¹⁹F in the d5/2–s1/2–d3/2 shell model with pairing and quadrupole forces, spin 5/2

¹⁹F is modelled as one proton and two neutrons outside an inert ¹⁶O core, in the finite basis of the orbits 0d5/2, 1s1/2 and 0d3/2 at ε = 0, 0.9 and 5.1 MeV. They interact only through isovector pairing of time-reversed states, with G = 0.8 MeV (so that a J = 0 pair in one orbit gains (j + ½)G), and the force −0.2 MeV·(r₁r₂/b²)² P₂(cos θ₁₂) between distinct nucleons, for oscillator orbitals of length b. Bound E, the lowest of the 32 levels with spin I = 5/2.

Bounds are rounded outwards (lower ones down, upper ones up). Gaps come from the printed numbers.

Diagonal elements of the interaction V, in MeV:
d5/2–d5/2, J = 0…5: −2.96, −0.37, −0.06, 0.23, 0.28, −0.20
d5/2–s1/2, J = 2, 3: 0.08, −0.40 (T = 0) and −0.08, 0.40 (T = 1)
d5/2–d3/2, J = 1…4: −0.43, 0.15, 0.22, −0.20 (T = 0) and −0.35, −0.04, 0.40, −0.08 (T = 1)
s1/2–s1/2, J = 0, 1: −0.80, 0
s1/2–d3/2, J = 1, 2: −0.40, −0.08 (T = 0) and 0.40, 0.08 (T = 1)
d3/2–d3/2, J = 0…3: −2.09, −0.10, 0.29, −0.10
Between J = 0 pairs in d5/2, s1/2, d3/2, V ≈ [−2.96, −2.08, −2.13; −2.08, −0.80, −1.70; −2.13, −1.70, −2.09].

Average over all determinants of protons (d5/2)¹, neutrons (d5/2)². Pair counts times means of the unrounded V, isospin 0 then 1, are (7/6)·(−0.080) + (11/6)·(−0.048) for d5/2–d5/2. With Σε = 0, this centroid, taken without regard to spin, is −0.18.

H is the sum over 3 pairs of V + (ε₁ + ε₂)/2, whose lowest eigenvalues, with their (J, T), are at least −4.915 (0, 1), −0.626 (1, 0), −0.506 (3, 0) and −0.373 (2, 1). So E ≥ 3·(−4.915) ≥ −14.75.

Minimizing ⟨H⟩ over two-body density matrices that obey necessary conditions gives a lower bound. Coupled to good angular momentum, the matrix has 63 entries, with ⟨I²⟩ = 35/4 (which fixes the spin only on average) and ⟨T²⟩ ≥ 3/4. D, Q and G require ⟨O†O⟩ ≥ 0 for O = aa, a†a† and a†a, and T1 and T2 require ⟨O†O + OO†⟩ ≥ 0 for a†a†a† and a†a†a, in blocks labelled by the rank and isospin of O. Where a row's optimum clearly violates a block not yet imposed, one is named.
conditions | blocks, largest size | E ≥ | gap | violated eigenvalue | time
D | 10, 5 | −10.04 | 94% | G(1, 0): −0.15 | 30 ms
DQ | 20, 5 | −10.04 | 94% | G(1, 0): −0.15 | 40 ms
DG | 22, 8 | −7.62 | 47% | T2(5/2, 1/2): −0.062 | 80 ms
DQG | 32, 8 | −7.62 | 47% | T2(5/2, 1/2): −0.062 | 90 ms
+T1 | 45, 22 | −7.62 | 47% | T2(5/2, 1/2): −0.062 | 0.2 s
+T2 | 60, 66 | −6.80 | 31% | – | 1 s
From above, diagonalization (79 states, 20 ms) gives −5.25. So −6.80 ≤ E ≤ −5.25 MeV, with the lower bound from the +T2 row, whose own certificate isn't printed. Gaps to that upper bound are shares of 5.07 MeV, the trial state's gain below the centroid.

In the trial state, the DQG certificate's squares make up its gap of 2.37 MeV (G 61%, D 39%). Of its 12 G blocks, these matter most. Listed, from unrounded values, are the lowest eigenvalue at the DQ optimum, the MeV lost if the block is dropped, its squares' value in the trial state, and the main transitions in its leading square.
block | eigenvalue | loss | value | transitions
(2, 0) | −0.08 | 0.16 | 0.27 | 59% d3/2→d5/2, 18% s1/2→d5/2, 12% d5/2→s1/2
(5, 0) | −0.02 | 0.072 | 0.72 | 100% d5/2→d5/2
(1, 0) | −0.15 | 0.045 | 0.06 | 88% d3/2→d3/2, 5% d3/2→s1/2, 5% s1/2→s1/2
(3, 0) | −0.08 | 0.030 | 0.32 | 86% d3/2→d5/2, 8% d5/2→d3/2
(4, 0) | −0.03 | 0.0095 | 0.06 | 91% d3/2→d5/2, 9% d5/2→d3/2

The orbits' occupations (uncertified), and the number of pairs in the fullest J = 0 isotriplet:
optimum | d5/2 | s1/2 | d3/2 | pairs
DQ | 2.18 | 0.58 | 0.24 | 2.03
DQG | 2.34 | 0.52 | 0.14 | 1.56
+T1 | 2.34 | 0.52 | 0.14 | 1.56
+T2 | 2.44 | 0.43 | 0.12 | 1.40
diagonalization | 2.56 | 0.36 | 0.09 | 1.10

The lowest level of each of these spins, with the same H, has these two lower bounds and upper bound:
I | DQG | +T2 | E ≤
1/2 | −7.89 | −7.54 | −4.56
3/2 | −7.83 | −7.31 | −1.00
5/2 | −7.62 | −6.80 | −5.25
7/2 | −7.05 | −5.82 | −0.54
9/2 | −5.44 | −4.47 | −0.73
11/2 | −3.06 | −2.65 | 0.28
13/2 | 0.09 | 0.09 | 0.10
These figures can't order I = 1/2, 3/2 or 7/2 against I = 5/2. Above the I = 5/2 level, I = 9/2 lies at 0.78 to 6.07, I = 13/2 lies at 5.34 to 6.90 and I = 11/2 lies at 2.60 to 7.08 MeV.